Positive kernels for the spin-1 chain with Heisenberg couplings 1/r³ and short-range Ising bonds

Each site n ∈ ℤ has a spin Sₙ of length 1 (ħ = 1), and

H = Σₙ Σᵣ J(r) Sₙ·Sₙ₊ᵣ + Σₙ [−0.5 SᶻₙSᶻₙ₊₁],

with J(r) = 1/r³ for every r ≥ 1. Bound the ground-state energy per site, e, with no cut-off on the range.

Bounds are rounded outwards (lower ones down, upper ones up), and each term of a lower bound, such as the self-energy, is rounded down. Gaps and percentages come from the printed numbers.

For a block of ℓ adjacent spins with total spin T, let Q(ℓ) = T² ≥ 0. Summed over positions, it holds each pair at distance r < ℓ with weight 2(ℓ − r), and each Sₙ² with weight ℓ. Since J = 1, 1/8, 1/27, 1/64, 1/125, 1/216, … is convex, the numbers a(ℓ) = [J(ℓ − 1) − 2J(ℓ) + J(ℓ + 1)]/2 are positive: a(4) ≈ 0.00689, a(5) ≈ 0.00213, a(6) ≈ 0.000828, a(7) ≈ 0.000376, …. Per site, the sum of a(ℓ)Q(ℓ) over ℓ ≥ 4 is ½G(0) Sₙ² + Σᵣ G(r) Sₙ·Sₙ₊ᵣ, where G equals J for r ≥ 3 and continues inwards along a straight line, G(2) = 101/1728, G(1) = 23/288 and G(0) = 175/1728. G is called a positive kernel because this operator is nonnegative.

Taking that operator out of H leaves J − G = 265/288 at r = 1 and 115/1728 at r = 2, the short-range terms, and the self-energy −(175/3456) Sₙ² = −175/1728. Apart from that constant, this is the sum of the translates of

K = (265/576) (S₁·S₂ + S₂·S₃) + (115/1728) S₁·S₃ − (1/4) (Sᶻ₁Sᶻ₂ + Sᶻ₂Sᶻ₃),

and so at least K's lowest level per site. The sectors of K begin at −1.170303 for total Sᶻ = 0 (7 states), −1.076 for ±1 (6), −0.487 for ±2 (3) and 841/1728 ≈ 0.487 for ±3 (1). So e ≥ −1.1704 − 0.1013 = −1.2717.

A matrix-product state of bond dimension 24, with blocks of over 49 spins bounded piecewise by Cauchy–Schwarz, gives e ≤ −1.142. It has ⟨Q(4)⟩ = 1.68, ⟨Q(5)⟩ = 2.28, ⟨Q(6)⟩ = 1.98, ⟨Q(7)⟩ = 2.47 and ⟨Q(12)⟩ = 2.75. Its Σ a(ℓ)⟨Q(ℓ)⟩ over 4 ≤ ℓ ≤ 49 is 0.0202, which is 16% of the gap from −1.142 down to −1.2717.

Using only blocks with ℓ ≥ 6 gives G(0), …, G(4) ≈ 0.0249, 0.0215, 0.0181, 0.0147, 0.01137, so J − G ≈ 0.9785, 0.1069, 0.0223, 0.0043. Sharing each remaining term unevenly among its copies on five spins gives

K = 0.1 S₁·S₂ + 0.38925 S₂·S₃ + 0.38925 S₃·S₄ + 0.1 S₄·S₅ + 0.1069 S₂·S₄ + 0.01115 S₁·S₄ + 0.01115 S₂·S₅ + 0.0043 S₁·S₅ − 0.25 Sᶻ₂Sᶻ₃ − 0.25 Sᶻ₃Sᶻ₄.

The lowest sectors of K begin at −1.1586 for total Sᶻ = 0, −1.138 for ±1, −1.012 for ±2 and −0.744 for ±3. So e ≥ −1.1586 − 0.0249 (self-energy) − 0.0002 (rounding of the couplings) = −1.1837.

Below, couplings that fit in a cluster are bounded by minimizing over density matrices with equal left and right marginals. The longer ones are each set to their least value, −2 J(r), or absorbed in a kernel that equals J at those distances. It is the straight line, or an optimized one that may hold any squares of weighted sums of 25 adjacent spins. A gap is the distance to −1.142 as a fraction of |e| ≈ 1.142.

spins | ΣJ beyond the cluster | bond by bond | gap | straight line | gap | optimized | gap | its time
3 | 0.077 | −1.367 | 20% | −1.254 | 9.8% | −1.248 | 9.3% | 0.08 s
4 | 0.040 | −1.311 | 15% | −1.218 | 6.7% | −1.213 | 6.2% | 0.1 s
5 | 0.024 | −1.223 | 7.1% | −1.182 | 3.5% | −1.180 | 3.3% | 0.4 s

Altogether −1.180 ≤ e ≤ −1.142. The lower bound comes from the table's optimized entry for five spins, by a separate certificate that is not printed. On five spins the optimized kernel leaves a gap of 0.038, 2.1 times smaller than the 0.081 from bounding far bonds one by one. The kernels there, and the uncertified means of Sₙ·Sₙ₊ᵣ, are:

r | J | straight-line G | optimized G | mean with the optimized G | in the trial state
0 | – | 0.0249 | 0.0210 | – | –
1 | 1.0 | 0.0215 | 0.0192 | −1.404 | −1.365
2 | 0.13 | 0.0181 | 0.0165 | 0.891 | 0.784
3 | 0.037 | 0.0147 | 0.0138 | −0.869 | −0.633
4 | 0.016 | 0.0114 | 0.0111 | 0.854 | 0.514